Moments of a positive wave function for a linear rotor in an axial field

(a) A linear rotor has H = L² + V with V = −cos θ, in units of its rotational constant. E₀ is its lowest energy with L_z = 2. Enclose E₀ by the method of Handy and Bessis, with no trial state.
(b) As in (a), with V = −2 cos θ.
(c) As in (a), with V = −16 cos θ.

Bounds are rounded outwards (lower ones down, upper ones up). Gaps and percentages come from the rounded numbers as printed.

(a) Writing ψ = f(θ) sin²θ e^(2iϕ) turns H into −∇² + V on f, where ∇²f = f″ + 5f′ cot θ, with weight sin⁵θ, and V gains the constant 6. With c = cos θ ∈ [−1, 1] and the constant 6 included, V = 6 − c.

The lowest eigenfunction f is positive, so μₙ = (cⁿ, f) are moments of a positive measure; set μ₀ = 1. Moving H onto the test function gives Eμₙ = (Hcⁿ, f), which fixes each next moment.

Eμ₀ = 6μ₀ − μ₁ gives μ₁ = 6 − E. As 1 − c ≥ 0, μ₀ − μ₁ ≥ 0, that is E ≥ 5. As c + 1 ≥ 0, μ₀ + μ₁ ≥ 0, that is E ≤ 7.

Eμ₁ = 12μ₁ − μ₂ gives μ₂ = E² − 18E + 72. As (c + 1)(1 − c) ≥ 0, μ₀ − μ₂ ≥ 0, that is −E² + 18E − 71 ≥ 0. Its real zeros are near 5.8377 and 12.2. It is negative on [5, 5.83], so E₀ > 5.83. By Cauchy–Schwarz, μ₀μ₂ − μ₁² ≥ 0, that is E ≤ 6.

Eμ₂ = −2μ₀ + 20μ₂ − μ₃ gives μ₃ = −E³ + 38E² − 432E + 1438. By Cauchy–Schwarz with weight 1 − c, (μ₀ − μ₁)(μ₂ − μ₃) − (μ₁ − μ₂)² ≥ 0, that is −4E³ + 89E² − 596E + 1237 ≥ 0. Its real zeros are near 4.33, 5.974727 and 11.9. It is negative on [5.83, 5.9747], so E₀ > 5.9747. By Cauchy–Schwarz with weight 1 + c, (μ₀ + μ₁)(μ₂ + μ₃) − (μ₁ + μ₂)² ≥ 0, that is −4E³ + 103E² − 848E + 2243 ≥ 0. Its real zeros are near 5.977626, 7.90 and 11.9. It is negative on [5.9777, 6], so E₀ < 5.9777.

So 5.9747 ≤ E₀ ≤ 5.9777, a gap of 0.043% of the height above the bottom of the well (6.98). Numerically (uncertified) E₀ ≈ 5.97623. On the same scale the lower bounds 5.0000, 5.8300 and 5.9747 miss it by 14%, 2.1% and 0.022%, and the upper bounds 7.0000, 6.0000 and 5.9777 by 15%, 0.34% and 0.021%.

(b) With c = cos θ ∈ [−1, 1] and the constant 6 included, V = 6 − 2c.

Eμ₀ = 6μ₀ − 2μ₁ gives μ₁ = (6 − E)/2. As 1 − c ≥ 0, μ₀ − μ₁ ≥ 0, that is E ≥ 4. As c + 1 ≥ 0, μ₀ + μ₁ ≥ 0, that is E ≤ 8.

Eμ₁ = 12μ₁ − 2μ₂ gives μ₂ = (E² − 18E + 72)/4. As (c + 1)(1 − c) ≥ 0, μ₀ − μ₂ ≥ 0, that is −E² + 18E − 68 ≥ 0. Its real zeros are near 5.3944 and 12.6. It is negative on [4, 5.39], so E₀ > 5.39. By Cauchy–Schwarz, μ₀μ₂ − μ₁² ≥ 0, that is E ≤ 6.

Eμ₂ = −2μ₀ + 20μ₂ − 2μ₃ gives μ₃ = (−E³ + 38E² − 432E + 1432)/8. By Cauchy–Schwarz with weight 1 − c, (μ₀ − μ₁)(μ₂ − μ₃) − (μ₁ − μ₂)² ≥ 0, that is −2E³ + 41E² − 238E + 388 ≥ 0. Its real zeros are near 2.78, 5.89317 and 11.8. It is negative on [5.39, 5.893], so E₀ > 5.893. By Cauchy–Schwarz with weight 1 + c, (μ₀ + μ₁)(μ₂ + μ₃) − (μ₁ + μ₂)² ≥ 0, that is −2E³ + 55E² − 490E + 1388 ≥ 0. Its real zero is near 5.91598. It is negative on [5.916, 6], so E₀ < 5.916.

Eμ₃ = −6μ₁ + 30μ₃ − 2μ₄ gives μ₄ = (E⁴ − 68E³ + 1572E² − 14368E + 42816)/16. By Cauchy–Schwarz with weight 1 − c², (μ₀ − μ₂)(μ₂ − μ₄) − (μ₁ − μ₃)² ≥ 0, that is −5E⁵ + 280E⁴ − 5900E³ + 58144E² − 266192E + 454720 ≥ 0. Its real zeros are near 4.81, 5.904663, 12.0, 13.5 and 19.8. It is negative on [5.893, 5.9046], so E₀ > 5.9046. By Cauchy–Schwarz with weight c², μ₂μ₄ − μ₃² ≥ 0, that is −5E⁵ + 280E⁴ − 5932E³ + 59584E² − 283968E + 516064 ≥ 0. Its real zeros are near 5.905761, 6.14, 11.7, 12.1 and 20.2. It is negative on [5.9058, 5.916], so E₀ < 5.9058.

So 5.90460 ≤ E₀ ≤ 5.90580, a gap of 0.015% of the height above the bottom of the well (7.91). Numerically (uncertified) E₀ ≈ 5.905399. On the same scale the lower bounds 4.00000, 5.39000, 5.89300 and 5.90460 miss it by 24%, 6.5%, 0.16% and 0.010%, and the upper bounds 8.00000, 6.00000, 5.91600 and 5.90580 by 26%, 1.2%, 0.13% and 0.0051%.

(c) With c = cos θ ∈ [−1, 1] and the constant 6 included, V = 6 − 16c.

Eμ₀ = 6μ₀ − 16μ₁ gives μ₁ = (6 − E)/16. As 1 − c ≥ 0, μ₀ − μ₁ ≥ 0, that is E ≥ −10. As c + 1 ≥ 0, μ₀ + μ₁ ≥ 0, that is E ≤ 22.

Eμ₁ = 12μ₁ − 16μ₂ gives μ₂ = (E² − 18E + 72)/256. As (c + 1)(1 − c) ≥ 0, μ₀ − μ₂ ≥ 0, that is −E² + 18E + 184 ≥ 0. Its real zeros are near −7.279 and 25.3. It is negative on [−10, −7.3], so E₀ > −7.3. By Cauchy–Schwarz, μ₀μ₂ − μ₁² ≥ 0, that is E ≤ 6.

Eμ₂ = −2μ₀ + 20μ₂ − 16μ₃ gives μ₃ = (−E³ + 38E² − 432E + 928)/4096. By Cauchy–Schwarz with weight 1 − c, (μ₀ − μ₁)(μ₂ − μ₃) − (μ₁ − μ₂)² ≥ 0, that is −E³ − 4E² + 196E + 208 ≥ 0. Its real zeros are near −15.7, −1.045 and 12.7. It is negative on [−7.3, −1.1], so E₀ > −1.1. By Cauchy–Schwarz with weight 1 + c, (μ₀ + μ₁)(μ₂ + μ₃) − (μ₁ + μ₂)² ≥ 0, that is −E³ + 52E² − 812E + 2192 ≥ 0. Its real zero is near 3.386. It is negative on [3.4, 6], so E₀ < 3.4.

Eμ₃ = −6μ₁ + 30μ₃ − 16μ₄ gives μ₄ = (E⁴ − 68E³ + 1572E² − 12352E + 18624)/65536. By Cauchy–Schwarz with weight 1 − c², (μ₀ − μ₂)(μ₂ − μ₄) − (μ₁ − μ₃)² ≥ 0, that is −5E⁵ + 280E⁴ − 3380E³ − 43664E² + 603712E − 202496 ≥ 0. Its real zeros are near −12.4, 0.3442 and 10.9. It is negative on [−1.1, 0.34], so E₀ > 0.34. By Cauchy–Schwarz with weight c², μ₂μ₄ − μ₃² ≥ 0, that is −5E⁵ + 280E⁴ − 5428E³ + 48496E² − 211392E + 239872 ≥ 0. Its real zeros are near 1.6581, 14.6 and 27.1. It is negative on [1.66, 3.4], so E₀ < 1.66.

So 0.34 ≤ E₀ ≤ 1.66, a gap of 7.6% of the height above the bottom of the well (17.3). Numerically (uncertified) E₀ ≈ 1.300. On the same scale the lower bounds −10.00, −7.30, −1.10 and 0.34 miss it by 65%, 50%, 14% and 5.5%, and the upper bounds 22.00, 6.00, 3.40 and 1.66 by 120%, 27%, 12% and 2.1%.